A vacancy with 21 nuclei, in a field

An electron spin 1/2 has H = 400 Sᶻ + Σ A S·I (model values, MHz) with 6 × ¹⁴N (I = 1, A = 30), 6 × ¹¹B (I = 3/2, A = 20), 6 × ¹⁴N (I = 1, A = 3) and 3 × ¹¹B (I = 3/2, A = −15). Bound the lowest energy E at M = Sᶻ + Σ Iᶻ = −18, 0 and 8.

Bounds are rounded outwards (lower ones down, upper ones up), and the pieces' minima and the coefficients in Hψ/ψ are rounded down. Gains and percentages come from the printed bounds.

A star of bonds has no sign problem, so by Perron–Frobenius each group's total spin K is maximal in the lowest state, K = (6, 9, 6, 9/2). Give each a piece A S·K + βSᶻ − μm, with m = Sᶻ + Kᶻ. These sum to H − μM if Σβ = 400 + 3μ, and then E ≥ μM + the sum of their minima. Their lower Breit–Rabi levels are −A/4 − μm − ½√(A²(K+½)² + 2Aβm + β²), or AK/2 ± β/2 − μm in the stretched states m = ±(K+½). With μ = 0, β = (227, 150, 23, 0) gives E ≥ −210.271 − 170.530 − 21.173 − 33.750 = −435.724 at every M.

Barta's bound is E ≥ min Hψ/ψ for any ψ > 0, with the off-diagonal elements made negative. View a group as 2K qubits with n up, and take ψ = Π zⁿ. To the diagonal energy, flip-flops add −Σ|A|z(2K − n)/2 with the electron up, and −Σ|A|n/(2z) with it down.

M = −18. The basis state Sᶻ = −1/2, Kᶻ = (2, −9, −6, −9/2) gives E ≤ −(400 + 30×2 − 20×9 − 3×6 + 15×9/2)/2 = −164.75. With μ = −12.4 the minima are:
  A = 30, β = 185, at m = −3/2: −7.5 − 18.6 − ½√(195² − 16650 + 185²) ≥ −143.999
  A = 20, β = 224, at m = −11/2: −5 − 68.2 − ½√(190² − 49280 + 224²) ≥ −169.372
  A = 3, β = 8, at m = −11/2: −0.75 − 68.2 − ½√(19.5² − 264 + 8²) ≥ −75.663
  A = −15, β = −54.2, at m = −5 (stretched): −33.75 + 27.1 − 62 ≥ −68.650
So E ≥ −143.999 − 169.372 − 75.663 − 68.650 + 223.2 = −234.484. With z = (1, 0.5, 0.053, 0.2), Hψ/ψ is at least:
  electron up, Σn = 7: −239.704 + 30n₁ + 15n₂ + 1.579n₃ − 6n₄, least at (0, 0, 0, 7): −281.704
  electron down, Σn = 8: −44.75 − 30n₁ − 30n₂ − 29.802n₃ − 30n₄, least at (8, 0, 0, 0): −284.75
So E ≥ −284.75 by Barta. Diagonalizing 285 states certifies [−226.079, −226.078], with ⟨Kᶻ⟩ ≈ (−1.53, −5.90, −5.97, −4.28).

M = 0. The basis state Sᶻ = −1/2, Kᶻ = (6, 5, −6, −9/2) gives E ≤ −(400 + 30×6 + 20×5 − 3×6 + 15×9/2)/2 = −364.75. With μ = −6.6 the minima are:
  A = 30, β = 138, at m = 9/2: −7.5 + 29.7 − ½√(195² + 37260 + 138²) ≥ −131.366
  A = 20, β = 263.2, at m = 11/2: −5 + 36.3 − ½√(190² + 57904 + 263.2²) ≥ −170.739
  A = 3, β = 17, at m = −13/2 (stretched): 9 − 8.5 − 42.9 ≥ −42.400
  A = −15, β = −38, at m = −5 (stretched): −33.75 + 19 − 33 ≥ −47.750
So E ≥ −131.366 − 170.739 − 42.400 − 47.750 = −392.255. With z = (1.8, 1.8, 1, 1), Hψ/ψ is at least:
  electron up, Σn = 25: −688.75 + 42n₁ + 28n₂ + 3n₃, least at (0, 4, 12, 9): −540.75
  electron down, Σn = 26: −44.75 − 23.334n₁ − 15.556n₂ − 3n₃, least at (12, 14, 0, 0): −542.542
So E ≥ −542.542 by Barta. Diagonalizing 2972 states certifies [−385.225, −385.224], with ⟨Kᶻ⟩ ≈ (5.03, 5.81, −5.97, −4.41).

M = 8. The basis state Sᶻ = −1/2, Kᶻ = (6, 9, −2, −9/2) gives E ≤ −(400 + 30×6 + 20×9 − 3×2 + 15×9/2)/2 = −410.75. With μ = −1.7 the minima are:
  A = 30, β = 207, at m = 11/2: −7.5 + 9.35 − ½√(195² + 68310 + 207²) ≥ −191.272
  A = 20, β = 133, at m = 17/2: −5 + 14.45 − ½√(190² + 45220 + 133²) ≥ −147.879
  A = 3, β = 69, at m = −7/2: −0.75 − 5.95 − ½√(19.5² − 1449 + 69²) ≥ −37.082
  A = −15, β = −14.1, at m = −5 (stretched): −33.75 + 7.05 − 8.5 ≥ −35.200
So E ≥ −191.272 − 147.879 − 37.082 − 35.200 − 13.6 = −425.033. With z = (2.3, 3.9, 32, 1), Hψ/ψ is at least:
  electron up, Σn = 33: −1714.75 + 49.5n₁ + 49n₂ + 49.5n₃, least at (6, 18, 0, 9): −535.75
  electron down, Σn = 34: −44.75 − 21.522n₁ − 12.565n₂ − 1.547n₃, least at (12, 18, 4, 0): −535.372
So E ≥ −535.75 by Barta. Diagonalizing 2003 states certifies [−416.7596, −416.7595], with ⟨Kᶻ⟩ ≈ (5.98, 8.97, −1.98, −4.48).

Each bound's distance from the upper end of E's enclosure, relative to that end's gain below the basis state. The last two bounds optimize a log ψ that is quadratic in the n's:
M | gain | pieces | Barta | quadratic, lower | quadratic, upper
−18 | 61.328 | 14% | 95.7% | −226.32 (0.39%) | −226.078 (<0.01%)
0 | 20.474 | 34% | 768% | −388.70 (17%) | −385.207 (0.083%)
8 | 6.0095 | 138% | 1980% | −425.46 (145%) | −416.7501 (0.16%)